# Onsager's bound, improved by the squares of the random-phase approximation: one N–N π bond and two lone pairs of isodiazene

Isodiazene (H₂N₂, SMILES [NH2+]=[N-], with its heavy atoms numbered from the left). It lies in the yz plane. Bond lengths in Å: N1–N2 1.19. We keep 6 electrons in 4 localized RHF/cc-pVDZ orbitals, and freeze the other 10. Filled in the mean field: 1 = sp(N2), 2 = πx(N1–N2), 3 = py(N2). Empty: 4 = πx*(N1–N2).

H = Σ h_pq E_pq + ½ Σ (pq|rs) (E_pq E_rs − δ_qr E_ps), where E_pq = a†_p↑ a_q↑ + a†_p↓ a_q↓. It is defined by these rounded integrals, in millihartree, with h_pq = h_qp and (pq|rs) = (qp|rs) = (rs|pq). Any others are zero.
h11 = −3326, h22 = −2743, h33 = −3020, h44 = −2843, h24 = 361
(11|11) = 752, (11|22) = 393, (11|33) = 614, (11|44) = 596, (22|22) = 574, (22|33) = 434, (22|44) = 511, (33|33) = 644, (33|44) = 565, (44|44) = 630
(12|12) = 21, (13|13) = 97, (14|14) = 92, (23|23) = 11, (24|24) = 134, (34|34) = 25
(11|24) = −140, (22|24) = 69, (33|24) = −102, (44|24) = −71
(12|14) = −42, (23|34) = −14

Proved bounds are rounded outwards, the gaps between them come from the printed numbers, and a number after “at most” is rounded up. Means, estimates and other approximate numbers below are rounded one at a time, so a list of them can miss its exact total in the last digit, and one that shows as zero may just be small. The bounds and gains that are used to compare choices come from unrounded coefficients, so a proof with rounded ones can differ from them. Choices that are combined are tuned again together, so their gains do not simply add.

The aim is to bound the lowest energy E of 6 electrons from below, by writing H as nonnegative operators plus a one-electron operator. Write E12 for E_pq with p = 1 and q = 2, n1 = E11, T12 = E12 + E21 and |A|² = A†A.

## The repulsion as a sum of squares

Measure the densities from their mean-field values: δn1 = n1 − 2, δn2 = n2 − 2, δn3 = n3 − 2 and δn4 = n4. Let X_pq be δn_p for p = q and T_pq for p < q, and W = ½ Σ (pq|rs) X_pq X_rs, summed over p ≤ q and r ≤ s. Then H − W = Σ h_pq E_pq + J − S. Here J is the mean field's Hartree potential less its Hartree energy, and S = ½ Σ (pr|rq) E_pq is the self-interaction:
J = −9704 + 3518 n1 + 2802 n2 + 3384 n3 + 3344 n4 − 346 T24
S = 481 n1 + 370 n2 + 388.5 n3 + 440.5 n4 − 29 T24

Completing the square in each X in turn (a Cholesky factorization) writes W as a sum of squares of Hermitian operators, whose weights are all positive: δn1 376, δn2 184, δn3 54, δn4 23, T12 11, T13 49, T14 4.0, T23 5.5, T24 11, T34 3.6. Dropping W, as Onsager did, leaves
H ≥ −9704 − 289 n1 − 311 n2 − 24.5 n3 + 60.5 n4 + 44 T24
A one-electron operator is least when the lowest eigenvectors of its matrix are filled with two electrons each. Its eigenvalues, rounded down, are −316.2, −289, −24.5 and 65.6, so E ≥ −9704 − 2·316.2 − 2·289 − 2·24.5 = −10963.4. Here and below, weights and slacks are shown rounded, but the weights' signs and the bounds on the eigenvalues were checked in exact arithmetic.

## A trial state

H is small enough to diagonalize numerically, so we use the ground state and its energy to choose a short trial state, allowing up to seven configurations and 26 determinants in all. For an upper bound, mix these configurations, where |2↑2↓⟩ means a†_1↑ a†_1↓ a†_2↑ a†_3↑ a†_3↓ a†_4↓ acting on the vacuum, and so on:
φ1 = |2220⟩
φ2 = |2022⟩
φ3 = |0222⟩
φ4 = |2↑2↓⟩ − |2↓2↑⟩
The determinant |2220⟩ has the energy −2·3326 − 2·2743 − 2·3020 + 752 + 574 + 644 + 4·393 + 4·614 + 4·434 − 2·21 − 2·97 − 2·11 = −10702. By the Slater–Condon rules, the lower triangle of ⟨φi|H + 10702|φj⟩ is
φ1: 0
φ2: 134, 1022
φ3: 92, 21, 1038
φ4: 4, −276, 84, 1108
Take ψ = 50 φ1 − 7 φ2 − 4 φ3 − φ4. Then ⟨ψ|H + 10702|ψ⟩ = −65222 and ⟨ψ|ψ⟩ = 2567, so E ≤ −10702 − 65222/2567 ≤ −10727.4.

## Where the slack is

Dropping W treats every X as if it could stay at zero. But in |2220⟩ a transition density T_ia, from an orbital i to an emptier orbital a, has ⟨T_ia²⟩ = n_i − n_a, so the loss should be near ½ Σ (n_i − n_a)(ia|ia) = 92 + 134 + 25 = 251. The bounds are in fact about 236.0 apart, of which ⟨W⟩ in ψ is 209.7, and 26.3 is the one-electron operator's mean in ψ above its minimum.

## Squares that nearly vanish on the ground state

The de-excitation E_ia gives zero on the mean-field state, so a square built around it wastes little. With a little T_ia added, w E_ia + c T_ia = (w + c) E_ia + c E_ai has the form of an annihilation operator of the random-phase approximation. For any C = Σ c_pq X_pq and w > 0,
|w E_ia + C|²/w = w E_ai E_ia + ½ (T_ia C + C T_ia) + C²/w + ½ [E_ai − E_ia, C].
The two middle terms come out of W. The commutator is a one-electron operator, by [E_pq, E_rs] = δ_qr E_ps − δ_ps E_rq. The first term has to be paid for by the gap between the two orbitals' levels, which are the coefficients of n_i and n_a in the bound on H above. The operator E_ai E_ia is at most 2, and vanishes if a is empty or i is full, so for any split w = u + v with u, v ≥ 0,
2u (2 − n_i) + 2v n_a − w E_ai E_ia ≥ 0.
Subtracting this from H raises level i by 2u and lowers level a by 2v. For an estimate take C = c T_ia alone. It uses up the term ½ K T_ia² of W, where K = (ia|ia), when c + c²/w = K/2, and its commutator c (n_a − n_i) then gains c for each electron that i has more than a. The levels meet when 2w + 2c reaches their gap Δ, which gives c = KΔ/(2K + 2Δ).

| excitation i → a | K | Δ | c | w | estimated gain |
| --- | --- | --- | --- | --- | --- |
| 1 → 4 | 92 | 349.5 | 36.4 | 138 | 73 |
| 2 → 4 | 134 | 371.5 | 49 | 137 | 98 |
| 3 → 4 | 25 | 85 | 9.7 | 33 | 19 |

Excitations that share an orbital have to share its distance from the Fermi level, so begin with the best set that share none, leaving out any that gains under a tenth as much as the largest. That is 2 → 4 alone, for an estimated gain of 98. Once T_ia² is used up, W can stay positive only if its other terms with T_ia go too. So each further X_pq enters C with about (ia|pq)/(1 + 2c/w), less whatever any other squares already take of that coupling. Since all the levels have to fit around one Fermi level, we take w and its split into u and v from a numerical optimization of every coefficient, and then tune them to suit this rule for C.

For 2 → 4 take u = 120 and v = 10:
480 − 240 n2 + 20 n4 − 130 E42E24 ≥ 0
|130 E24 + C24|²/130 ≥ 0, with C24 = 48.7 T24 − 80 δn1 + 39 δn2 − 58 δn3 − 41 δn4
½ [E42 − E24, C24] = −48.7 n2 + 48.7 n4 + 40 T24

Subtract all these nonnegative operators from H. An exact Cholesky factorization confirms that what remains of W is still a sum of squares. Its terms in the T_ia² are roughly
46 T14² + 0.056 T24² + 13 T34²
Dropping it leaves
H ≥ −10184 − 289 n1 − 22.3 n2 − 24.5 n3 − 8.2 n4 + 4 T24
Its eigenvalues, rounded down, are −289, −24.5, −23.4 and −7.2, so E ≥ −10184 − 2·289 − 2·24.5 − 2·23.4 = −10857.8.

The lower bound is at most 130.4 below the upper bound. Evaluating each nonnegative part in ψ shows where that slack lies.

| part | slack |
| --- | --- |
| the bound on E42E24 | 5.2 |
| the square for 2 → 4 | 13.4 |
| what remains of W | 105.8 |
| the one-electron part | 6.0 |

## What to add next

- A square for another excitation takes its exchange integral out of W, but competes for the same gaps.
- The bound on E_ai E_ia is loose when both electrons have moved from i to a. Squares of pair operators can put that slack to use. A plain square leaves a loss of K − 2c = K²/(K + Δ), which is roughly twice the pair's true correlation energy, so they should win back about half of that.
- Any sum q of the δn is an integer, so q(q + 1) ≥ 0 and q(q − 1) ≥ 0. Subtracting a multiple of the first spends some of W to lower those orbitals' levels, and of the second to raise them, which can leave more room for u and v.
- A leftover term in T_ia lets the one-electron part mix i and a without paying any repulsion. Centring the squares on another density adds that density's potential, which can cancel the term.

With every coefficient optimized numerically, the inequalities used so far would give about −10855.4. The table has a selection of candidates. The last column is how much each candidate would add to that, optimized in the same way (computed, not proved).

| candidate | evidence | gain |
| --- | --- | --- |
| a square for 1 → 4 | what remains of W's T14² term is 76 in ψ, and level 4 is now 281 above level 1 | 53.1 |
| a square for 3 → 4 | what remains of W's T34² term is 24 in ψ, and level 4 is now 16 above level 3 | 11.8 |
| pair squares for 2 → 4 | ½ K²/(K + Δ) ≈ 17.8 | 11.7 |
| a downward shift of levels 2 and 4 | now at −22 and −8 | 0.0 |
| an upward shift of levels 2 and 4 | now at −22 and −8 | 0.0 |
| new centres | T24 has the coefficient 4, and level 4 is now 14 above level 2 | 1.2 |

Go through the best candidates in order of gain, keeping each that still adds enough to those already kept, up to three now and two more in a second and last round. What counts as enough is set afresh in each round, from its best gain and the distance to the upper bound. Take a square for 1 → 4 and pair squares for 2 → 4, for a bound of about −10783.0. We also tried a square for 3 → 4 on top of the first, but the gain was only 5.4.

After that the others would add: a square for 3 → 4, 2.0; a downward shift of levels 2 and 4, 0.0; an upward shift of levels 2 and 4, 5.5; new centres, 8.8.

Take new centres as well, for a bound of about −10774.2.

## The improved proof

Start again from Onsager's form of H, with new weights and with operators D in place of the C. The weights are found as before, and the D follow the same rule as the C. With that rule and the rounding, the proof can fall short of the optimized bound.

With the pair operator P_p = a_p↓ a_p↑, the bound on E_ai E_ia still holds after subtracting 2u |P_i†|² + 2v |P_a|². Put in their place 2u |P_i† + t P_a†|² + 2v |P_a + t P_i|², which nearly vanish if −t is near the amplitude for moving the pair from i to a. Since 2 (P_a†P_i + P_i†P_a) = T_ia² − 2 E_ai E_ia + n_a − n_i, 2|P_i|² ≤ n_i and 2|P_a†|² ≤ 2 − n_a, that gives
2u (2 − n_i) + 2v n_a + ½ s (T_ia² + n_a − n_i) + u t² (2 − n_a) + v t² n_i − w E_ai E_ia ≥ 0,
where s = 2 (u + v) t and w = u + v + s. We round u t² and v t² up.

For 2 → 4 take u = 117, v = 0 and s = 43, so that t ≈ 0.18:
476 − 255.5 n2 + 17.5 n4 + 21.5 T24² − 160 E42E24 ≥ 0
|160 E24 + D24|²/160 ≥ 0, with D24 = 36.9 T24 − 96 δn1 + 47 δn2 − 70 δn3 − 49 δn4
½ [E42 − E24, D24] = −36.9 n2 + 36.9 n4 + 48 T24

For 1 → 4 take u = 115 and v = 0:
460 − 230 n1 − 115 E41E14 ≥ 0
|115 E14 + D14|²/115 ≥ 0, with D14 = 35.2 T14 − 26 T12
½ [E41 − E14, D14] = −35.2 n1 + 35.2 n4 − 13 T24

To recentre, replace each X by X − x in the D and in what remains of W, and each E_ia in its square by E_ia − x_ia/2. These squares stay nonnegative, and the commutators don't change. The x are tuned numerically along with the weights, and x_ia tends to have the opposite sign to the leftover coefficient of T_ia:
−0.06 for δn1, −0.06 for δn2, 0.14 for δn4, −0.02 for T24
The old squares minus the new ones is linear in the X, and joins the one-electron part. It is Σ (pq|rs) x_pq (X_rs − ½ x_rs) + ½ Σ (w − 2s) x_ia (T_ia − ½ x_ia). That comes to
−96.7046 + 17.54 n1 + 12.14 n2 + 18.26 n3 + 23.2 n4 − 9.1 T24

Subtract all these nonnegative operators from H. An exact Cholesky factorization confirms that what remains of W is still a sum of squares. Its terms in the T_ia² are roughly
0.026 T14² + 0.090 T24² + 13 T34²
Dropping it leaves
H ≥ −10736.7046 − 6.26 n1 − 6.46 n2 − 6.24 n3 − 5.9 n4 − 0.1 T24
Its eigenvalues, rounded down, are −6.5, −6.3, −6.3 and −5.9, so E ≥ −10736.7046 − 2·6.5 − 2·6.3 − 2·6.3 = −10774.9046.

The lower bound is at most 47.6 below the upper bound. Evaluating each nonnegative part in ψ shows where that slack lies.

| part | slack |
| --- | --- |
| the bound on E42E24 | 0.5 |
| the square for 2 → 4 | 5.6 |
| the bound on E41E14 | 1.4 |
| the square for 1 → 4 | 9.4 |
| what remains of W | 30.2 |
| the one-electron part | 0.3 |
| rounding of the total and of the rows above | 0.2 |

## Result

So, rounding outwards, −10775.0 ≤ E ≤ −10727.4 is proved for this Hamiltonian. The window is 47.6 millihartree wide, against the 25.4 by which the upper bound lies below the mean-field determinant. Diagonalizing in floating point gives E ≈ −10728.2, which isn't part of the proof.

# The same method for one C–C σ bond and two C–H σ bonds of [1.1.1]propellane

[1.1.1]propellane (C₅H₆, SMILES C1C23CC12C3, with its heavy atoms numbered from the left). Bond lengths in Å: C4–C5 1.51; C5–H10, C5–H11 1.08. We keep 6 electrons in 6 delocalized RHF/6-31G* orbitals, named by their main parts, and freeze the other 30. Filled in the mean field: 1 = σ(C5–H10) + σ(C5–H11) + σ(C4–C5), 2 = σ(C5–H10) + σ(C5–H11) − σ(C4–C5), 3 = σ(C5–H10) − σ(C5–H11). Empty: 4 = σ*(C4–C5), 5 = σ*(C4–C5) + σ*(C5–H10) + σ*(C5–H11), 6 = σ*(C5–H10) − σ*(C5–H11). The exchange integrals (pq|pq) listed below are rounded up, to keep the repulsion positive.

H = Σ h_pq E_pq + ½ Σ (pq|rs) (E_pq E_rs − δ_qr E_ps), where E_pq = a†_p↑ a_q↑ + a†_p↓ a_q↓. It is defined by these rounded integrals, in millihartree, with h_pq = h_qp and (pq|rs) = (qp|rs) = (rs|pq). Any others are zero.
h11 = −3130, h22 = −2770, h33 = −2812, h44 = −2091, h55 = −2052, h66 = −2057, h12 = −37, h14 = 279, h15 = −257, h24 = −202, h25 = −230, h36 = −317, h45 = −16
(11|11) = 542, (11|22) = 474, (11|33) = 504, (11|44) = 479, (11|55) = 504, (11|66) = 501, (22|22) = 520, (22|33) = 423, (22|44) = 516, (22|55) = 423, (22|66) = 436, (33|33) = 535, (33|44) = 411, (33|55) = 511, (33|66) = 529, (44|44) = 566, (44|55) = 401, (44|66) = 438, (55|55) = 560, (55|66) = 515, (66|66) = 560
(12|12) = 111, (13|13) = 125, (14|14) = 70, (15|15) = 72, (16|16) = 46, (23|23) = 39, (24|24) = 101, (25|25) = 55, (26|26) = 26, (34|34) = 19, (35|35) = 68, (36|36) = 118, (45|45) = 27, (46|46) = 35, (56|56) = 98
(11|12) = 21, (11|14) = −72, (11|15) = 65, (11|24) = 46, (11|25) = 48, (11|36) = 59, (11|45) = −10, (22|12) = −56, (22|14) = −23, (22|15) = 54, (22|24) = −17, (22|25) = 38, (22|36) = 71, (22|45) = 31, (33|12) = 63, (33|14) = −54, (33|15) = 25, (33|24) = 70, (33|25) = 36, (33|36) = 41, (33|45) = −15, (44|12) = −83, (44|14) = −52, (44|15) = 63, (44|24) = −23, (44|25) = 33, (44|36) = 97, (44|45) = 29, (55|12) = 88, (55|14) = −43, (55|15) = 55, (55|24) = 78, (55|25) = 62, (55|36) = 20, (55|45) = −12, (66|12) = 44, (66|14) = −64, (66|15) = 28, (66|24) = 78, (66|25) = 42, (66|36) = 64, (66|45) = −9
(12|14) = 3, (12|15) = 6, (12|24) = 58, (12|25) = 22, (12|36) = −35, (12|45) = −22, (13|16) = −3, (13|23) = 54, (13|26) = −37, (13|34) = −5, (13|35) = −55, (13|46) = −53, (13|56) = 91, (14|15) = −24, (14|24) = −50, (14|25) = −21, (14|36) = −45, (14|45) = 14, (15|24) = 7, (15|25) = 52, (15|36) = 59, (15|45) = 12, (16|23) = −19, (16|26) = 13, (16|34) = −24, (16|35) = 38, (16|46) = −7, (16|56) = −30, (23|26) = −13, (23|34) = 12, (23|35) = −30, (23|46) = −15, (23|56) = 53, (24|25) = 33, (24|36) = 12, (24|45) = −14, (25|36) = 52, (25|45) = 16, (26|34) = −1, (26|35) = 35, (26|46) = 23, (26|56) = −33, (34|35) = −13, (34|46) = 11, (34|56) = 14, (35|46) = 25, (35|56) = −62, (36|45) = 27, (46|56) = −36

The aim is to bound the lowest energy E of 6 electrons from below, by writing H as nonnegative operators plus a one-electron operator.

## The repulsion as a sum of squares

Measure the densities from their mean-field values: δn1 = n1 − 2, δn2 = n2 − 2, δn3 = n3 − 2, δn4 = n4, δn5 = n5 and δn6 = n6. Then H − W = Σ h_pq E_pq + J − S.
J = −8798 + 3040 n1 + 2834 n2 + 2924 n3 + 2812 n4 + 2876 n5 + 2932 n6 + 56 T12 − 298 T14 + 288 T15 + 198 T24 + 244 T25 + 342 T36 + 12 T45
S = 483 n1 + 426 n2 + 452 n3 + 409 n4 + 440 n5 + 441.5 n6 + 17 T12 − 33 T14 + 35.5 T15 + 7 T24 + 14.5 T25 + 19 T36 − 11.5 T45

Completing the square in each X in turn (a Cholesky factorization) writes W as a sum of squares of Hermitian operators, whose weights are all positive: δn1 271, δn2 53, δn3 32, δn4 24, δn5 29, δn6 13, T12 7.3, T13 63, T14 10, T15 13, T16 23, T23 4.4, T24 6.4, T25 1.7, T26 2.6, T34 1.7, T35 3.3, T36 0.24, T45 0.51, T46 0.43, T56 0.95. Dropping W, as Onsager did, leaves
H ≥ −8798 − 573 n1 − 362 n2 − 340 n3 + 312 n4 + 384 n5 + 433.5 n6 + 2 T12 + 14 T14 − 4.5 T15 − 11 T24 − 0.5 T25 + 6 T36 + 7.5 T45
Its eigenvalues, rounded down, are −573.3, −362.2, −340.1, 311.6, 384.7 and 433.5, so E ≥ −8798 − 2·573.3 − 2·362.2 − 2·340.1 = −11349.2.

## A trial state

H is small enough to diagonalize numerically, so we use the ground state and its energy to choose a short trial state, allowing up to seven configurations and 26 determinants in all. For an upper bound, mix these configurations, where |↑2↓0↑↓⟩ means a†_1↑ a†_2↑ a†_2↓ a†_3↓ a†_5↑ a†_6↓ acting on the vacuum, and so on:
φ1 = |222000⟩
φ2 = |220002⟩
φ3 = |202200⟩
φ4 = |↑2↓0↑↓⟩ − |↑2↓0↓↑⟩ − |↓2↑0↑↓⟩ + |↓2↑0↓↑⟩
φ5 = |2↑↓0↑↓⟩ − |2↑↓0↓↑⟩ − |2↓↑0↑↓⟩ + |2↓↑0↓↑⟩
φ6 = |220020⟩
φ7 = |↑↓2200⟩ − |↓↑2200⟩
The determinant |222000⟩ has the energy −2·3130 − 2·2770 − 2·2812 + 542 + 520 + 535 + 4·474 + 4·504 + 4·423 − 2·111 − 2·125 − 2·39 = −10773. By the Slater–Condon rules, the lower triangle of ⟨φi|H + 10773|φj⟩ is
φ1: 0
φ2: 118, 1759
φ3: 101, 0, 1498
φ4: −194, 246, 0, 8472
φ5: −174, 108, 0, 70, 7266
φ6: 68, 98, 0, 288, 142, 1619
φ7: 100, 0, −120, 0, 0, 0, 3736
Take ψ = 200 φ1 − 14 φ2 − 14 φ3 + 5 φ4 + 5 φ5 − 9 φ6 − 6 φ7. Then ⟨ψ|H + 10773|ψ⟩ = −1229967 and ⟨ψ|ψ⟩ = 40745, so E ≤ −10773 − 1229967/40745 ≤ −10803.1.

## Where the slack is

Dropping W treats every X as if it could stay at zero. But in |222000⟩ a transition density T_ia, from an orbital i to an emptier orbital a, has ⟨T_ia²⟩ = n_i − n_a, so the loss should be near ½ Σ (n_i − n_a)(ia|ia) = 70 + 72 + 46 + 101 + 55 + 26 + 19 + 68 + 118 = 575. The bounds are in fact about 546.1 apart, of which ⟨W⟩ in ψ is 517.3, and 28.7 is the one-electron operator's mean in ψ above its minimum. Rounding accounts for the remaining 0.1.

## Squares that nearly vanish on the ground state

| excitation i → a | K | Δ | c | w | estimated gain |
| --- | --- | --- | --- | --- | --- |
| 1 → 4 | 70 | 885 | 32.4 | 410 | 65 |
| 1 → 5 | 72 | 957 | 33.5 | 445 | 67 |
| 1 → 6 | 46 | 1006.5 | 22 | 481 | 44 |
| 2 → 4 | 101 | 674 | 44 | 293 | 88 |
| 2 → 5 | 55 | 746 | 25.6 | 347 | 51 |
| 2 → 6 | 26 | 795.5 | 12.6 | 385 | 25 |
| 3 → 4 | 19 | 652 | 9 | 317 | 18 |
| 3 → 5 | 68 | 724 | 31 | 331 | 62 |
| 3 → 6 | 118 | 773.5 | 51 | 336 | 102 |

Excitations that share an orbital have to share its distance from the Fermi level, so begin with the best set that share none, leaving out any that gains under a tenth as much as the largest. That is 1 → 5, 2 → 4 and 3 → 6, for an estimated gain of 257. Once T_ia² is used up, W can stay positive only if its other terms with T_ia go too. So each further X_pq enters C with about (ia|pq)/(1 + 2c/w), less whatever any other squares already take of that coupling.

For 1 → 5 take u = 250 and v = 120:
1000 − 500 n1 + 240 n5 − 370 E51E15 ≥ 0
|370 E15 + C15|²/370 ≥ 0, with C15 = 31.7 T15 + 50 δn1 + 40 δn2 + 17 δn3 + 46 δn4 + 45 δn5 + 18 δn6 + 8 T12 − 16 T14 + 3.2 T24 + 40 T25 + 27.3 T36 + 8 T45
½ [E51 − E15, C15] = −31.7 n1 + 31.7 n5 − 20 T12 − 4 T14 + 2.5 T15 + 4 T25 − 8 T45

For 2 → 4 take u = 100 and v = 120:
400 − 200 n2 + 240 n4 − 220 E42E24 ≥ 0
|220 E24 + C24|²/220 ≥ 0, with C24 = 41.9 T24 + 32 δn1 − 14 δn2 + 50 δn3 − 19 δn4 + 56 δn5 + 55 δn6 + 42 T12 − 35 T14 + 1.9 T15 + 23 T25 + 3.8 T36 − 11 T45
½ [E42 − E24, C24] = −41.9 n2 + 41.9 n4 + 17.5 T12 + 21 T14 + 2.5 T24 + 5.5 T25 + 11.5 T45

For 3 → 6 take u = 120 and v = 150:
480 − 240 n3 + 300 n6 − 270 E63E36 ≥ 0
|270 E36 + C36|²/270 ≥ 0, with C36 = 48.2 T36 + 37 δn1 + 48 δn2 + 27 δn3 + 67 δn4 + 8 δn5 + 44 δn6 − 28 T12 − 31 T14 + 19.9 T15 + 4.6 T24 + 33 T25 + 19 T45
½ [E63 − E36, C36] = −48.2 n3 + 48.2 n6 − 8.5 T36

Subtract all these nonnegative operators from H. An exact Cholesky factorization confirms that what remains of W is still a sum of squares. Its terms in the T_ia² are roughly
25 T14² + 0.10 T15² + 23 T16² + 0.51 T24² + 17 T25² + 13 T26² + 9.5 T34² + 34 T35² + 0.12 T36²
Dropping it leaves
H ≥ −10678 − 41.3 n1 − 120.1 n2 − 51.8 n3 + 30.1 n4 + 112.3 n5 + 85.3 n6 + 4.5 T12 − 3 T14 − 7 T15 − 13.5 T24 − 10 T25 + 14.5 T36 + 4 T45
Its eigenvalues, rounded down, are −121.9, −53.4, −41.6, 31.1, 86.8 and 113.3, so E ≥ −10678 − 2·121.9 − 2·53.4 − 2·41.6 = −11111.8.

The lower bound is at most 308.7 below the upper bound.

| part | slack |
| --- | --- |
| the bound on E51E15 | 3.8 |
| the square for 1 → 5 | 16.0 |
| the bound on E42E24 | 3.4 |
| the square for 2 → 4 | 16.3 |
| the bound on E63E36 | 5.5 |
| the square for 3 → 6 | 17.5 |
| what remains of W | 233.2 |
| the one-electron part | 12.8 |
| rounding of the total and of the rows above | 0.2 |

## What to add next

With every coefficient optimized numerically, the inequalities used so far would give about −11109.1. The table has a selection of candidates. Of the other excitations, we try only the five with the largest estimated gains. The last column is how much each candidate would add to that, optimized in the same way (computed, not proved).

| candidate | evidence | gain |
| --- | --- | --- |
| a square for 1 → 4 | what remains of W's T14² term is 50 in ψ, and level 4 is now 71 above level 1 | 46.3 |
| a square for 1 → 6 | what remains of W's T16² term is 46 in ψ, and level 6 is now 127 above level 1 | 34.1 |
| a square for 2 → 5 | what remains of W's T25² term is 33 in ψ, and level 5 is now 232 above level 2 | 32.1 |
| a square for 2 → 6 | what remains of W's T26² term is 26 in ψ, and level 6 is now 205 above level 2 | 17.9 |
| a square for 3 → 5 | what remains of W's T35² term is 61 in ψ, and level 5 is now 164 above level 3 | 56.9 |
| pair squares for 1 → 5 | ½ K²/(K + Δ) ≈ 2.5 | 2.2 |
| pair squares for 2 → 4 | ½ K²/(K + Δ) ≈ 6.6 | 5.8 |
| pair squares for 3 → 6 | ½ K²/(K + Δ) ≈ 7.8 | 6.4 |
| a downward shift of level 1 | now at −41 | 0.0 |
| an upward shift of level 4 | now at 30 | 0.1 |
| new centres | T36 has the coefficient 15, and level 6 is now 137 above level 3 | 10.7 |

Take a square for 3 → 5, a square for 1 → 4 and a square for 1 → 6, for a bound of about −10981.8.

After that the others would add: a square for 2 → 5, 27.1; a square for 2 → 6, 16.2; pair squares for 1 → 5, 4.3; pair squares for 2 → 4, 6.1; pair squares for 3 → 6, 6.9; a downward shift of level 1, 0.1; an upward shift of level 4, 0.1; new centres, 8.2.

Take a square for 2 → 5 as well, for a bound of about −10954.7.

## The improved proof

Start again from Onsager's form of H, with new weights and with operators D in place of the C.

For 1 → 5 take u = 90 and v = 46:
360 − 180 n1 + 92 n5 − 136 E51E15 ≥ 0
|136 E15 + D15|²/136 ≥ 0, with D15 = 26 T15 + 35.5 δn1 + 28.2 δn2 + 9.3 δn3 + 32.1 δn4 + 31.1 δn5 + 8.3 δn6 + 5.8 T12 − 7 T14 + 0.8 T24 + 19.6 T25 + 15.2 T36 + 4.6 T45
½ [E51 − E15, D15] = −26 n1 + 26 n5 − 9.8 T12 − 2.3 T14 + 2.2 T15 + 2.9 T25 − 3.5 T45

For 2 → 4 take u = 87 and v = 80:
348 − 174 n2 + 160 n4 − 167 E42E24 ≥ 0
|167 E24 + D24|²/167 ≥ 0, with D24 = 38.9 T24 + 22.1 δn1 − 16.2 δn2 + 41.3 δn3 − 22.9 δn4 + 46.3 δn5 + 45.6 δn6 + 39.4 T12 − 19.6 T14 + T15 + 13.7 T25 + 2.3 T36 − 9.2 T45
½ [E42 − E24, D24] = −38.9 n2 + 38.9 n4 + 9.8 T12 + 19.7 T14 + 3.35 T24 + 4.6 T25 + 6.85 T45

For 3 → 6 take u = 71 and v = 140:
284 − 142 n3 + 280 n6 − 211 E63E36 ≥ 0
|211 E36 + D36|²/211 ≥ 0, with D36 = 45.3 T36 + 27.5 δn1 + 41.7 δn2 + 20.8 δn3 + 58 δn4 + 1.1 δn5 + 36.2 δn6 − 27.6 T12 − 18.8 T14 + 23.6 T15 + 2.9 T24 + 22.5 T25 + 18.3 T45
½ [E63 − E36, D36] = −45.3 n3 + 45.3 n6 − 7.7 T36

For 3 → 5 take u = 46 and v = 33:
184 − 92 n3 + 66 n5 − 79 E53E35 ≥ 0
|79 E35 + D35|²/79 ≥ 0, with D35 = 24.3 T35 − 34.9 T13 + 11.4 T16 − 16.7 T23 + 20.7 T26 − 5.1 T34 + 17 T46 − 35.8 T56
½ [E53 − E35, D35] = −24.3 n3 + 24.3 n5 − 17.45 T15 − 8.35 T25 + 17.9 T36 − 2.55 T45

For 1 → 4 take u = 94 and v = 27:
376 − 188 n1 + 54 n4 − 121 E41E14 ≥ 0
|121 E14 + D14|²/121 ≥ 0, with D14 = 25.2 T14 − 40.1 δn1 − 10.7 δn2 − 27.2 δn3 − 30.3 δn4 − 18.5 δn5 − 31.6 δn6 + 6.4 T12 − 6.2 T15 − 14.2 T24 − 4.7 T25 − 10.8 T36 + 11.5 T45
½ [E41 − E14, D14] = −25.2 n1 + 25.2 n4 + 7.1 T12 − 4.9 T14 − 5.75 T15 + 3.2 T24 − 3.1 T45

For 1 → 6 take u = 61 and v = 38:
244 − 122 n1 + 76 n6 − 99 E61E16 ≥ 0
|99 E16 + D16|²/99 ≥ 0, with D16 = 18 T16 + 5.2 T13 − 10.4 T23 + 5.1 T26 − 16.5 T34 + 14.3 T35 − 8.7 T46 − 14.4 T56
½ [E61 − E16, D16] = −18 n1 + 18 n6 − 2.55 T12 + 4.35 T14 + 7.2 T15 + 2.6 T36

For 2 → 5 take u = 25 and v = 73:
100 − 50 n2 + 146 n5 − 98 E52E25 ≥ 0
|98 E25 + D25|²/98 ≥ 0, with D25 = 17.7 T25 + 18.5 δn1 + 16.8 δn2 + 14.7 δn3 + 9.4 δn4 + 32.1 δn5 + 16.1 δn6 + 14.8 T12 − 3.8 T14 + 14.1 T15 + 8 T24 + 10.4 T36 + 9.7 T45
½ [E52 − E25, D25] = −17.7 n2 + 17.7 n5 − 7.05 T12 + 7.4 T15 − 4.85 T24 − 7.65 T25 + 4 T45

Subtract all these nonnegative operators from H. An exact Cholesky factorization confirms that what remains of W is still a sum of squares. Its terms in the T_ia² are roughly
0.069 T14² + 0.037 T15² + 0.082 T16² + 0.17 T24² + 0.073 T25² + 7.3 T26² + 6.4 T34² + 0.16 T35² + 0.18 T36²
Dropping it leaves
H ≥ −10694 − 13.8 n1 − 81.4 n2 − 36.4 n3 + 33.9 n4 + 12 n5 + 14.2 n6 + 4.5 T12 − 2.85 T14 + 1.9 T15 − 12.7 T24 + 8 T25 − 6.8 T36 + 5.8 T45
Its eigenvalues, rounded down, are −83.8, −37.3, −14.1, 12, 15 and 36.4, so E ≥ −10694 − 2·83.8 − 2·37.3 − 2·14.1 = −10964.4.

The lower bound is at most 161.3 below the upper bound.

| part | slack |
| --- | --- |
| the bound on E51E15 | 1.4 |
| the square for 1 → 5 | 17.1 |
| the bound on E42E24 | 2.6 |
| the square for 2 → 4 | 11.4 |
| the bound on E63E36 | 4.1 |
| the square for 3 → 6 | 15.3 |
| the bound on E53E35 | 1.8 |
| the square for 3 → 5 | 20.2 |
| the bound on E41E14 | 1.3 |
| the square for 1 → 4 | 13.9 |
| the bound on E61E16 | 1.5 |
| the square for 1 → 6 | 14.5 |
| the bound on E52E25 | 1.9 |
| the square for 2 → 5 | 12.3 |
| what remains of W | 31.9 |
| the one-electron part | 9.8 |
| rounding of the total and of the rows above | 0.3 |

## Result

So −10964.4 ≤ E ≤ −10803.1 is proved for this Hamiltonian. The window is 161.3 millihartree wide, against the 30.1 by which the upper bound lies below the mean-field determinant. Diagonalizing in floating point gives E ≈ −10821.1, which isn't part of the proof.